Young-diagram inequalities for an SU(4) strip with three sites, two triangles and one pendant site per cell

For each n ∈ ℤ, the sites aₙ, bₙ and cₙ have four states (colours), P swaps two sites, and

H = Σₙ [P(aₙ, bₙ) + P(aₙ, cₙ) + P(cₙ, aₙ₊₁) + P(aₙ, aₙ₊₁) + P(cₙ, cₙ₊₁)].

Bound the ground-state energy per cell, e, in exact rationals.

Bounds are rounded outwards (lower ones down, upper ones up), but values after ≈ are rounded to the nearest. The gap and percentages come from the printed bounds.

Averaged over n, let x = ⟨P(aₙ, bₙ)⟩, y = ⟨P(aₙ, cₙ) + P(cₙ, aₙ₊₁)⟩/2, z = ⟨P(aₙ, aₙ₊₁)⟩ and u = ⟨P(cₙ, cₙ₊₁)⟩, so that e = x + 2y + z + u. A block here is two groups of sites, with one coupling inside each and one between them. The sum P(A) of all swaps in a group equals Σ(column − row) over the boxes of its Young diagram, which has at most four rows and is written by row lengths. The swaps across are P(A; B) = P(A ∪ B) − P(A) − P(B), and α⊗β → γ gives the diagrams of A, B and A ∪ B. A block's lowest level, averaged over its images under the lattice's symmetries, is a linear inequality on the means, and a linear program combines these.

Single bonds give x ≥ −1, y ≥ −1, z ≥ −1 and u ≥ −1, so e ≥ −1 − 2 − 1 − 1 = −5. Such blocks of three or four gain nothing in x, y, z and u alone.

Blocks of five sites:
- P(c₁, b₂, c₂, a₃; a₂) is least for [211]⊗[1] → [2111], at −5 + 2 = −3, so x + 2y + z ≥ −3 (the last optimum had −4).
- P(a₁, c₁, b₂, a₃; a₂) is least for [211]⊗[1] → [2111], at −5 + 2 = −3, so x + y + 2z ≥ −3 (was −4).
- P(c₁, a₂, a₃, c₃; c₂) is least for [211]⊗[1] → [2111], at −5 + 2 = −3, so y + u ≥ −3/2 (was −2).
Then e = (1/3)x + (1/3)(x + 2y + z) + (1/3)(x + y + 2z) + (y + u) ≥ −1/3 − 1 − 1 − 3/2 = −23/6 ≈ −3.8333. An optimal point is x = −1, y = −2/3, z = −2/3, u = −5/6.

Blocks of six sites:
- P(a₁, c₁, b₂, c₂, a₃; a₂) is least for [221]⊗[1] → [2211], at −5 + 2 = −3, tied with [311]⊗[1] → [3111], so x + 2y + 2z ≥ −3 (was −11/3).
Then e = (1/2)x + (1/2)(x + 2y + 2z) + (y + u) ≥ −1/2 − 3/2 − 3/2 = −7/2 = −3.5. An optimal point is x = −1, y = −1/2, z = −1/2, u = −1.

Bring in the uncoupled p = ⟨P(bₙ, cₙ) + P(cₙ, bₙ₊₁)⟩/2 and q = ⟨P(aₙ, cₙ₊₁) + P(cₙ, aₙ₊₂)⟩/2, which must cancel in the end:
- P(c₁, b₂, a₃, c₃; a₂, c₂) is least for [211]⊗[2] → [2211], at −5 + 2 − 1 = −4, tied with [22]⊗[11] → [2211], [22]⊗[2] → [222] and [31]⊗[11] → [3111], so x + 2y + z + 2u + p + q ≥ −4.
- 2P(b₁, c₁; a₁) − P(b₁, c₁) is least for [11]⊗[1] → [111], at 2(−3 + 1) − (−1) = −3, tied with [2]⊗[1] → [21], so 2x + 2y − p ≥ −3.
- 2P(c₁, a₃; c₂) − P(c₁, a₃) is least for [11]⊗[1] → [111], at 2(−3 + 1) − (−1) = −3, tied with [2]⊗[1] → [21], so 2y + 2u − q ≥ −3.
Then e = (2/5)(x + 2y + 2z) + (1/5)(x + 2y + z + 2u + p + q) + (1/5)(2x + 2y − p) + (1/5)(2y + 2u − q) + (1/5)u ≥ −6/5 − 4/5 − 3/5 − 3/5 − 1/5 = −17/5 = −3.4. An optimal point is x = −4/5, y = −1/2, z = −3/5, u = −1, p = 2/5, q = 0.

Bring in the uncoupled r = ⟨P(cₙ, cₙ₊₂)⟩, which must cancel in the end:
- 2P(a₂, c₂, c₃; c₁, a₃) − P(c₁, a₃) is least for [111]⊗[2] → [2111], at 2(−5 + 3 − 1) − 1 = −7, tied with [21]⊗[11] → [2111] and [21]⊗[2] → [221], so 6y + 2z + 2u − q + 2r ≥ −7.
- 2P(c₁, c₃; c₂) − P(c₁, c₃) is least for [11]⊗[1] → [111], at 2(−3 + 1) − (−1) = −3, tied with [2]⊗[1] → [21], so 4u − r ≥ −3.
Then e = (1/16)x + (3/8)(x + 2y + 2z) + (3/16)(x + 2y + z + 2u + p + q) + (3/16)(2x + 2y − p) + (1/32)(6y + 2z + 2u − q + 2r) + (5/32)(2y + 2u − q) + (1/16)(4u − r) ≥ −1/16 − 9/8 − 3/4 − 9/16 − 7/32 − 15/32 − 3/16 = −27/8 = −3.375. An optimal point is x = −1, y = −1/2, z = −1/2, u = −7/8, p = 0, q = 1/4, r = −1/2.

All two-group blocks of up to six among seven consecutive sites (ordered a₁, b₁, c₁, a₂, …), with 13 unknowns, stay at −27/8. The uncoupled p, q and r were picked with hindsight, by trying subsets of the means in this program's certificate.

From above, take products of antisymmetrized blocks. A swap is −1 inside one, and between blocks its mean is the chance of equal colours. Periods of 1, 2, 3 and 4 cells were searched.
- Single sites, repeated every two cells: give colour 1 to a₁, b₂, colour 2 to b₁, c₁, colour 3 to a₂ and colour 4 to c₂. Then x = 0, y = 0, z = 0 and u = 0, so e ≤ 0.
- Pairs, repeated every two cells: antisymmetrize c₁a₂ in colours {1, 2} and c₂a₃ in colours {3, 4}; give colour 1 to b₁ and colour 3 to b₂. Then x = 0, y = (−2×1 + 2×0)/4 = −1/2, z = 0 and u = 0, so e ≤ −1.
- Up to four sites, repeated every three cells: antisymmetrize a₁b₁c₁a₂ in a singlet and c₂a₃b₃c₃ in a singlet; give colour 1 to b₂. Then x = (−2×1 + 1/4)/3 = −7/12, y = (−4×1 + 2×1/4)/6 = −7/12, z = (−1 + 2×1/4)/3 = −1/6 and u = (2×1/4 − 1)/3 = −1/6, so e ≤ −25/12 ≈ −2.0833.

Numerically, weighted clusters of 8 sites certify e ≥ −3.071 (1 s for the best cluster tried), and a matrix-product state of bond dimension 32 certifies e ≤ −2.550 (12 s). The gap between the rational bounds −27/8 and −25/12 is 1.29, about 34% of the best upper bound's depth below the infinite-temperature energy of 1.25.

The matrix-product state has x = −0.538, y = −0.708, z = −0.211, u = −0.385, p = −0.001, q = 0.223 and r = 0.376 (uncertified).

With coupling J on the u bonds, e = x + 2y + z + Ju. Keep to coupled pairs. Other blocks then matter too:
- 2P(a₁, a₂; c₁) − P(a₁, a₂) is least for [11]⊗[1] → [111], at 2(−3 + 1) − (−1) = −3, tied with [2]⊗[1] → [21], so 4y − z ≥ −3.

J | optimal x, y, z, u | e ≥
0 to 1 | −1, −4/5, −1/5, −7/10 | −14/5 − (7/10)J
1 to 4 | −1, −1/2, −1/2, −1 | −5/2 − J